Magnetization steps of spins 1/2 on a triangulated polyhedron with 18 vertices

All 18 sites have spin s = 1/2. H = Σ J Sᵢ·Sⱼ over 48 bonds:
J = 1 on the path 1–2–…–18, 1–3, 1–4, 1–10, 1–11, 2–8, 2–9, 2–10, 3–5, 3–8, 4–6, 4–11, 4–15, 5–7, 5–8, 6–15, 6–16, 7–16, 7–18, 8–18, 9–12, 9–13, 9–18, 10–12, 11–14, 11–15, 12–14, 13–17, 13–18, 14–17, 15–17, 16–18
Bound the lowest energy E(S) of each total spin. With M the total Sᶻ, which M are provably the ground state's in H − hM?

Bounds on E(S) are rounded outwards (lower ones down, upper ones up), and the largest ε is rounded up. Gaps come from the printed bounds.

The polarized state has E(9) = 48×0.25 = 12. A magnon Σ uᵢS⁻ᵢ lowers this by ε if εuᵢ = Σⱼ J sⱼ(uᵢ − uⱼ). Here Σⱼ J sⱼ is 2.5 on {1,2,3,5,6,7,10,12,13,14,16,17} and 3 on {4,8,9,11,15,18}, which leads to ε(ε − 3)³(ε² − 5ε + 5)(ε² − (13/2)ε + 41/4)²(ε⁴ − (21/2)ε³ + (153/4)ε² − (111/2)ε + 207/8)² = 0. The largest ε is the top root of ε⁴ − (21/2)ε³ + (153/4)ε² − (111/2)ε + 207/8, just under 4.0436 (2-fold). Magnons are bosons whose hard cores and SᶻSᶻ repulsion (J > 0) only raise the energy, so E(9 − k) ≥ 12 − 4.0436k, and ε is the saturation field.

For S = 4, split H − 3.75M into solvable pieces and their symmetry images, whose minima add up to a lower bound. S(A) sums the spins on the sites A. M′ is a piece's own M:
  0.25 S(1,2,3)² − 0.75M′ is least at spin 1/2: 0.25×0.75 − 0.75×(1/2) = −0.1875; likewise S(1,2,10)², S(5,6,7)², S(6,7,16)², S(12,13,14)² and S(13,14,17)²
  0.25 S(1,3,4)² − 0.75M′ is least at spin 1/2: 0.25×0.75 − 0.75×(1/2) = −0.1875 [12 images]
  0.25 S(1,4,11)² − 0.75M′ is least at spin 1/2: 0.25×0.75 − 0.75×(1/2) = −0.1875; likewise S(2,8,9)², S(4,6,15)², S(7,8,18)², S(9,13,18)² and S(11,14,15)²
  0.25 S(3,4,5)² − 0.75M′ is least at spin 1/2: 0.25×0.75 − 0.75×(1/2) = −0.1875; likewise S(3,5,8)², S(9,10,12)², S(10,11,12)², S(15,16,17)² and S(16,17,18)²
  0.25 S(4,11,15)² is least at spin 1/2: 0.25×0.75 = 0.1875; likewise S(8,9,18)²
Bonds in several pieces get their full J: 2×0.5 = 1 on 1–2, 1–3, 1–4, 3–4, 3–5, 4–11 (and bonds equivalent by symmetry). The pieces' fields total 5×0.75 = 3.75 on every site. Subtract the squares' s(s+1) terms, 18. The sum is −6×0.1875 − 12×0.1875 − 6×0.1875 − 6×0.1875 + 2×0.1875 − 18 = −23.25, so at M = S, E(S) ≥ −23.25 + 3.75S.

A moment bound minimizes ⟨H⟩ requiring only ⟨O†O⟩ ≥ 0 for spin polynomials O of a given degree, and that S² acts as S(S+1) in the moments used. From degree 2 it also uses two facts about a sector's lowest state: ⟨[H, Sᵢ·Sⱼ×Sₖ]⟩ = 0, and ⟨[O, [H, O]]⟩ ≥ 0 for O = Σ c Sᵢ·Sⱼ. At S = 4 the sizes are 20 (<0.1 s) and 854 (3 s) moments. Certified bounds on E(S), with the pieces retuned for each S:
S | multiplets | magnons ≥ | pieces ≥ | degree 1 ≥ | degree 2 ≥ | trial ≤
8 | 17 | 7.956 | 7.587 | −0.635 | 7.726 | 7.957
7 | 135 | 3.912 | 3.174 | −3.925 | 3.727 | 4.157
6 | 663 | −0.131 | −0.750 | −6.790 | 0.280 | 0.828
5 | 2244 | −4.175 | −4.500 | −9.243 | −2.637 | −2.018
4 | 5508 | −8.218 | −8.250 | −11.287 | −5.065 | −4.391
3 | 9996 | −12.262 | −12.000 | −12.921 | −7.011 | −6.183
2 | 13,260 | −16.306 | −12.000 | −14.147 | −8.466 | −7.592
1 | 11,934 | −20.349 | −12.000 | −14.964 | −9.414 | −8.628
0 | 4862 | −24.393 | −12.000 | −15.372 | −9.855 | −9.222

Relative to the spectrum's width, about 12 + 9.222 = 21.222, the worst gaps to the trial energies are 71% for magnons (at S = 0), 27% for pieces (at S = 3), 40% for degree 1 (at S = 8) and 4.1% for degree 2 (at S = 2).

M = S is lowest wherever its trial energy − hS is below the lower bound − hS′ of every other spin S′. That proves no step below saturation.